Completing the square for a Morse-like well

(a) A particle on the line has H = −d²/dx² + V with V = (1/4)e^(−3x) − (1/2)e^(−2x) − 16e^(−x) (ħ²/2m = 1). E₀ is its lowest energy. Bound E₀ from below by factorizing H, and from above by a trial state.
(b) As in (a), with V = 2e^(−3x) − (1/2)e^(−2x) − 16e^(−x).
(c) As in (a), with V = 4e^(−3x) − (1/2)e^(−2x) − 16e^(−x).

Bounds are rounded outwards (lower ones down, upper ones up). Gaps, and the percentages by which bounds miss, come from the rounded numbers as printed.

(a) Put y = e^(−x) > 0, so that y′ = −y and V = y³/4 − y²/2 − 16y.

For real W(x), integrating ‖ψ′ + Wψ‖² by parts gives H = A†A + U, with A = d/dx + W and U = V + W′ − W². As A†A ≥ 0, E₀ ≥ inf U, and a number lies under U if the difference can be written with no negative term.

With W = ay, U = y³/4 − (a² + 1/2)y² − (a + 16)y, and inf U is largest near a = −0.0938. For W = −y/4,
  W′ = y/4 and W² = y²/16
  U = y³/4 − 9y²/16 − 63y/4
  U + 497/8 = y³/4 − 9y²/16 − 63y/4 + 497/8 = (y − 11/2)²(y/4 + 31/80) + (9/5)(y − 127/24)² ≥ 0
so E₀ ≥ −497/8 > −62.13.

With W = by + a, U = y³/4 − (b² + 1/2)y² − (2ab + b + 16)y − a², and inf U is largest near a = 7.35 and b = −1.47. For W = 29/4 − 3y/2,
  W′ = 3y/2 and W² = 9y²/4 − 87y/4 + 841/16
  U = y³/4 − 11y²/4 + 29y/4 − 841/16
  U + 435/8 = y³/4 − 11y²/4 + 29y/4 + 29/16 = (y − 28/5)²(y/4 + 4/85) + (1/340)(y − 107/10)² ≥ 0
so E₀ ≥ −435/8 > −54.38.

Upper bound. The mean energy of any trial state is at least E₀. Take ψ = φ = y^(44/5) e^(−9y/5), so that ψ′/φ = 9y/5 − 44/5. Averaging over the normalized φ², ⟨yⁿ⁺¹⟩/⟨yⁿ⟩ = (5n + 88)/18, so ⟨y⟩ = 44/9, ⟨y²⟩ = 682/27 and ⟨y³⟩ = 33418/243. Then
  kinetic = ⟨81y²/25 − 792y/25 + 1936/25⟩ = 2046/25 − 3872/25 + 1936/25 = 22/5
  potential = ⟨y³/4 − y²/2 − 16y⟩ = 16709/486 − 341/27 − 704/9 = −27445/486
and E₀ ≤ 22/5 − 27445/486 < −52.07.

So −54.38 ≤ E₀ ≤ −52.07, a gap of 24% of the zero-point energy (9.54). Numerically (uncertified) E₀ ≈ −52.093. On the same scale the lower bounds −62.13 and −54.38 miss it by 105% and 24%, and the upper by 0.24%. In the numerical state, and for the last W, ⟨A†A⟩ makes up 8% of E₀ + 435/8 and ⟨U + 435/8⟩ the other 92%.

(b) Put y = e^(−x) > 0, so that y′ = −y and V = 2y³ − y²/2 − 16y.

With W = ay, U = 2y³ − (a² + 1/2)y² − (a + 16)y, and inf U is largest near a = −0.291. For W = −y/2,
  W′ = y/2 and W² = y²/4
  U = 2y³ − 3y²/4 − 31y/2
  U + 75/4 = 2y³ − 3y²/4 − 31y/2 + 75/4 = (y − 7/4)²(2y + 71/12) + (1/3)(y − 11/8)² ≥ 0
so E₀ ≥ −75/4 = −18.75.

With W = by + a, U = 2y³ − (b² + 1/2)y² − (2ab + b + 16)y − a², and inf U is largest near a = 3.84 and b = −2.52. For W = 15/4 − 5y/2,
  W′ = 5y/2 and W² = 25y²/4 − 75y/4 + 225/16
  U = 2y³ − 27y²/4 + 21y/4 − 225/16
  U + 89/6 = 2y³ − 27y²/4 + 21y/4 + 37/48 = (y − 7/4)²(2y + 1/4) + 1/192 ≥ 0
so E₀ ≥ −89/6 > −14.834.

Upper bound. Take ψ = φ = y^(24/5) e^(−16y/5), so that ψ′/φ = 16y/5 − 24/5. Averaging over the normalized φ², ⟨yⁿ⁺¹⟩/⟨yⁿ⟩ = (5n + 48)/32, so ⟨y⟩ = 3/2, ⟨y²⟩ = 159/64 and ⟨y³⟩ = 4611/1024. Then
  kinetic = ⟨256y²/25 − 768y/25 + 576/25⟩ = 636/25 − 1152/25 + 576/25 = 12/5
  potential = ⟨2y³ − y²/2 − 16y⟩ = 4611/512 − 159/128 − 24 = −8313/512
and E₀ ≤ 12/5 − 8313/512 = −35421/2560 < −13.836.

So −14.834 ≤ E₀ ≤ −13.836, a gap of 20% of the zero-point energy (4.97). Numerically (uncertified) E₀ ≈ −13.8559. On the same scale the lower bounds −18.750 and −14.834 miss it by 98% and 20%, and the upper by 0.40%. In the numerical state, and for the last W, ⟨A†A⟩ makes up 10% of E₀ + 89/6 and ⟨U + 89/6⟩ the other 90%.

(c) Put y = e^(−x) > 0, so that y′ = −y and V = 4y³ − y²/2 − 16y.

With W = ay, U = 4y³ − (a² + 1/2)y² − (a + 16)y, and inf U is largest near a = −0.418. For W = −y,
  W′ = y and W² = y²
  U = 4y³ − 3y²/2 − 15y
  U + 40/3 = 4y³ − 3y²/2 − 15y + 40/3 = (y − 5/4)²(4y + 17/2) + 5/96 ≥ 0
so E₀ ≥ −40/3 > −13.334.

With W = by + a, U = 4y³ − (b² + 1/2)y² − (2ab + b + 16)y − a², and inf U is largest near a = 3.11 and b = −3.01. For W = 31/10 − 3y,
  W′ = 3y and W² = 9y² − 93y/5 + 961/100
  U = 4y³ − 19y²/2 + 28y/5 − 961/100
  U + 242/25 = 4y³ − 19y²/2 + 28y/5 + 7/100 = 4y(y − 6/5)² + (1/10)(y − 4/5)² + 3/500 ≥ 0
so E₀ ≥ −242/25 = −9.68.

Upper bound. Take ψ = φ = y^(7/2) e^(−7y/2), so that ψ′/φ = 7y/2 − 7/2. Averaging over the normalized φ², ⟨yⁿ⁺¹⟩/⟨yⁿ⟩ = (n + 7)/7, so ⟨y⟩ = 1, ⟨y²⟩ = 8/7 and ⟨y³⟩ = 72/49. Then
  kinetic = ⟨49y²/4 − 49y/2 + 49/4⟩ = 14 − 49/2 + 49/4 = 7/4
  potential = ⟨4y³ − y²/2 − 16y⟩ = 288/49 − 4/7 − 16 = −524/49
and E₀ ≤ 7/4 − 524/49 = −1753/196 < −8.943.

So −9.680 ≤ E₀ ≤ −8.943, a gap of 18% of the zero-point energy (4.05). Numerically (uncertified) E₀ ≈ −8.9619. On the same scale the lower bounds −13.334 and −9.680 miss it by 108% and 18%, and the upper by 0.47%. In the numerical state, and for the last W, ⟨A†A⟩ makes up 11% of E₀ + 242/25 and ⟨U + 242/25⟩ the other 89%.